47 particles with the screened vortex repulsion K₀(2r) in a periodic 2D cell

47 identical classical particles lie in a periodic cell of area 47, which is a rhombus with cos γ = 1/4. They and their images interact by v(r) = K₀(2r). Enclose e₀, the least value of the energy per particle e.

Bounds, including those on the frustration, are rounded outwards (lower ones down, upper ones up). Gaps come from the printed bounds.

The edges are 6.967, 6.967, and the wave exp(2πik·x) with indices (n₁ n₂) has k² = q/91.015, where q = 2n₁² + 2n₂² − n₁n₂. Take Ewald's split v = s + w with s = ∫ exp(−τr²) exp(−1/τ) dτ/(2τ) over τ > π, and let a hat denote the Fourier transform. Then e = b + ½ Σ s(r) + ½ Σ m ŵ(k). The first sum is over a particle's partners and images, averaged over particles, and the second over k ≠ 0, with m = |Σ exp(2πik·x)|²/2209. The constant is b = [ŵ(0) − w(0)]/2 = 0.355735. Both sums are nonnegative, so e₀ ≥ 0.3557.

A Bravais lattice fits if its reciprocal basis has integer indices with determinant ±47. The best found are:
basis | q | first three r (partners) | ½ Σ s | ½ Σ m ŵ | e, at most
(3 7) (5 −4) | 95, 102 | 1.022 (2), 1.059 (2), 1.158 (2) | 0.00726 | 0.00780 | 0.37080
(5 6) (7 −1) | 92, 107 | 1.005 (2), 1.084 (2), 1.148 (2) | 0.00735 | 0.00790 | 0.37099
(7 2) (1 7) | 92, 93 | 1.005 (2), 1.011 (2), 1.292 (2) | 0.00823 | 0.00888 | 0.37285
(3 −5) (7 4) | 83, 102 | 0.955 (2), 1.059 (2), 1.318 (2) | 0.00889 | 0.00961 | 0.37424
None of 304 numerical descents beats the first.

Following Delsarte and Yudin, move a function g(x) = Σ g_k cos(2πk·x)/47 from the first sum to the second. Both stay nonnegative if g lies below s summed over images and g_k ≥ −ŵ(k), and the bound rises by [g₀ − g(0)]/2. Linear programs find g, and Taylor bounds on boxes prove the inequality. Gaps are relative to the 0.0151 between b and the upper bound. Unused waves have g_k = 0, so their ½ Σ m ŵ is dropped, which is listed for the best trial on the same scale. The relaxed (dual) optimum can give an unused wave an impossible m ≤ −0.002, and the first with k² < 5.5 is named.
q up to | waves | lower bound | gap | dropped | violated | seconds
30 | 46 | 0.3565 | 95% | 52% | m(3 −2) = −0.28 | 0.2
57 | 94 | 0.36098 | 65% | 52% | m(4 −3) = −0.31 | 0.3
98 | 162 | 0.36243 | 55% | 26% | m(6 −4) = −0.094 | 0.3
200 | 332 | 0.36990 | 6.0% | under 0.1% | m(9 −3) = −0.14 | 0.5
305 | 498 | 0.37004 | 5.0% | under 0.1% | m(13 3) = −0.080 | 2.3
458 | 750 | 0.37005 | 5.0% | under 0.1% | m(15 9) = −0.058 | 3.1
So 0.37005 ≤ e₀ ≤ 0.37080.

Some waves of the best certificate, with m averaged over those related by symmetry (uncertified; 0 means zero within the solvers' tolerance):
indices | number | q | k | ŵ | ŵ + g_k | m, relaxed | m, trial
(1 0) | 4 | 2 | 0.148 | 0.876 | 0.877 | 0 | 0
(1 1) | 2 | 3 | 0.182 | 0.777 | 0.777 | 0 | 0
(1 −1) | 2 | 5 | 0.234 | 0.623 | 0.622 | 0 | 0
(4 −4) | 2 | 80 | 0.938 | 0.00746 | 0.0015 | 0 | 0
(6 −1) | 4 | 80 | 0.938 | 0.00746 | 0.0010 | 0 | 0
(5 −3) | 4 | 83 | 0.955 | 0.00651 | 0.0011 | 0 | 0
(6 −2) | 4 | 92 | 1.005 | 0.00435 | 0 | 0.023 | 0
(6 5) | 4 | 92 | 1.005 | 0.00435 | 0 | 0.013 | 0
(7 2) | 4 | 92 | 1.005 | 0.00435 | 0 | 0.022 | 0
(7 1) | 4 | 93 | 1.011 | 0.00416 | 0 | 0.011 | 0
(7 3) | 4 | 95 | 1.022 | 0.00381 | 0 | 0.024 | 0.50
(7 0) | 4 | 98 | 1.038 | 0.00334 | 0 | 0.095 | 0
(5 −4) | 4 | 102 | 1.059 | 0.00280 | 0 | 0.063 | 0.50
(7 4) | 4 | 102 | 1.059 | 0.00280 | 0 | 0.10 | 0
(7 −1) | 4 | 107 | 1.084 | 0.00226 | 0 | 0.72 | 0
(6 −3) | 4 | 108 | 1.089 | 0.00216 | 0 | 0.035 | 0
(6 6) | 2 | 108 | 1.089 | 0.00216 | 0 | 0.74 | 0
(7 5) | 4 | 113 | 1.114 | 0.00174 | 0 | 0.011 | 0
(7 −2) | 4 | 120 | 1.148 | 0.00130 | 0.00021 | 0 | 0
(8 2) | 4 | 120 | 1.148 | 0.00130 | 0 | 0.013 | 0
(8 3) | 4 | 122 | 1.158 | 0.00119 | 5.6×10⁻⁵ | 0 | 0.50
Over all waves, and from unrounded values, the trial's ½ Σ (ŵ + g_k) m is 11% of the gap, with 8% from (8 3), and its pairs' s − g is the rest.

The infinite triangular crystal has e = 0.369938. This cell provably frustrates it, by between 0.00011 and 0.00087 per particle.